An organic radical with 15 nuclei, in a field

An electron spin 1/2 has H = 300 Sᶻ + Σ A S·I (model values, MHz) with 1 × ²H (I = 1, A = 2), 2 × ²H (I = 1, A = −4), 6 × ²H (I = 1, A = −24) and 6 × ¹H (I = 1/2, A = −60). Bound the lowest energy E at M = Sᶻ + Σ Iᶻ = −17/2, −1/2 and 7/2.

Bounds are rounded outwards (lower ones down, upper ones up), and the pieces' minima and the coefficients in Hψ/ψ are rounded down. Gains and percentages come from the printed bounds.

A star of bonds has no sign problem, so by Perron–Frobenius each group's total spin K is maximal in the lowest state, K = (1, 2, 6, 3). Give each a piece A S·K + βSᶻ − μm, with m = Sᶻ + Kᶻ. These sum to H − μM if Σβ = 300 + 3μ, and then E ≥ μM + the sum of their minima. Their lower Breit–Rabi levels are −A/4 − μm − ½√(A²(K+½)² + 2Aβm + β²), or AK/2 ± β/2 − μm in the stretched states m = ±(K+½). With μ = 0, β = (300, 0, 0, 0) gives E ≥ −151.007 − 4.000 − 72.000 − 90.000 = −317.007 at every M.

Barta's bound is E ≥ min Hψ/ψ for any ψ > 0, with the off-diagonal elements made negative. View a group as 2K qubits with n up, and take ψ = Π zⁿ. To the diagonal energy, flip-flops add −Σ|A|z(2K − n)/2 with the electron up, and −Σ|A|n/(2z) with it down.

M = −17/2. The basis state Sᶻ = −1/2, Kᶻ = (1, 0, −6, −3) gives E ≤ −(300 + 2×1 + 24×6 + 60×3)/2 = −313. With μ = 1.959 the minima are:
  A = 2, β = 60.64, at m = 1/2: −0.5 − 0.9795 − ½√(3² + 121.28 + 60.64²) ≥ −32.332
  A = −4, β = 200.65, at m = −3/2: 1 + 2.9385 − ½√(10² + 2407.8 + 200.65²) ≥ −99.464
  A = −24, β = 30.05, at m = −11/2: 6 + 10.7745 − ½√(156² + 7933.2 + 30.05²) ≥ −74.292
  A = −60, β = 14.537, at m = −7/2 (stretched): −90 − 7.2685 + 6.8565 ≥ −90.412
So E ≥ −32.332 − 99.464 − 74.292 − 90.412 − 16.6515 = −313.1515. With z = (35.43, 24.97, 1.191, 1.068), Hψ/ψ is at least:
  electron up, Σn = 3: −319.364 + 36.43n₁ + 47.94n₂ + 2.292n₃ + 2.04n₄, least at (0, 0, 0, 3): −313.244
  electron down, Σn = 4: −315 − 1.029n₁ + 1.919n₂ + 1.924n₃ + 1.91n₄, least at (2, 0, 0, 2): −313.238
So E ≥ −313.244 by Barta. Diagonalizing 50 states certifies [−313.09772, −313.09771], with ⟨Kᶻ⟩ ≈ (1.00, −0.01, −5.99, −3.00).

M = −1/2. The basis state Sᶻ = −1/2, Kᶻ = (1, 2, 0, −3) gives E ≤ −(300 + 2×1 − 4×2 + 60×3)/2 = −237. With μ = 9 the minima are:
  A = 2, β = 7, at m = 1/2: −0.5 − 4.5 − ½√(3² + 14 + 7²) ≥ −9.243
  A = −4, β = 19, at m = 3/2: 1 − 13.5 − ½√(10² − 228 + 19²) ≥ −20.133
  A = −24, β = 215, at m = −3/2: 6 + 13.5 − ½√(156² + 15480 + 215²) ≥ −127.164
  A = −60, β = 86, at m = −5/2: 15 + 22.5 − ½√(210² + 25800 + 86²) ≥ −101.511
So E ≥ −9.243 − 20.133 − 127.164 − 101.511 − 4.5 = −262.551. With z = (13.3, 8.14, 2.64, 1.33), Hψ/ψ is at least:
  electron up, Σn = 11: −396.28 + 14.3n₁ + 14.28n₂ + 19.68n₃ + 9.9n₄, least at (1, 4, 0, 6): −265.46
  electron down, Σn = 12: −315 − 1.076n₁ + 1.754n₂ + 7.454n₃ + 7.443n₄, least at (2, 4, 0, 6): −265.478
So E ≥ −265.478 by Barta. Diagonalizing 209 states certifies [−260.9095, −260.9094], with ⟨Kᶻ⟩ ≈ (1.00, 1.98, −0.86, −2.19).

M = 7/2. The basis state Sᶻ = −1/2, Kᶻ = (1, 2, 4, −3) gives E ≤ −(300 + 2×1 − 4×2 − 24×4 + 60×3)/2 = −189. With μ = 11 the minima are:
  A = 2, β = 9, at m = 1/2: −0.5 − 5.5 − ½√(3² + 18 + 9²) ≥ −11.197
  A = −4, β = 18, at m = 3/2: 1 − 16.5 − ½√(10² − 216 + 18²) ≥ −22.712
  A = −24, β = 203, at m = 3/2: 6 − 16.5 − ½√(156² − 14616 + 203²) ≥ −123.338
  A = −60, β = 103, at m = −3/2: 15 + 16.5 − ½√(210² + 18540 + 103²) ≥ −103.823
So E ≥ −11.197 − 22.712 − 123.338 − 103.823 + 38.5 = −222.57. With z = (22.9, 12.9, 2.99, 1.36), Hψ/ψ is at least:
  electron up, Σn = 15: −509.36 + 23.9n₁ + 23.8n₂ + 23.88n₃ + 10.8n₄, least at (0, 4, 5, 6): −229.96
  electron down, Σn = 16: −315 − 1.044n₁ + 1.844n₂ + 7.986n₃ + 7.941n₄, least at (2, 4, 4, 6): −230.122
So E ≥ −230.122 by Barta. Diagonalizing 181 states certifies [−220.518, −220.517], with ⟨Kᶻ⟩ ≈ (1.00, 1.98, 2.23, −1.35).

Each bound's distance from the upper end of E's enclosure, relative to that end's gain below the basis state. The last two bounds optimize a log ψ that is quadratic in the n's:
M | gain | pieces | Barta | quadratic, lower | quadratic, upper
−17/2 | 0.09771 | 55% | 150% | −313.0998 (2.1%) | −313.09730 (0.42%)
−1/2 | 23.9094 | 6.9% | 19% | −261.07 (0.67%) | −260.9088 (<0.01%)
7/2 | 31.517 | 6.5% | 30% | −220.80 (0.90%) | −220.515 (<0.01%)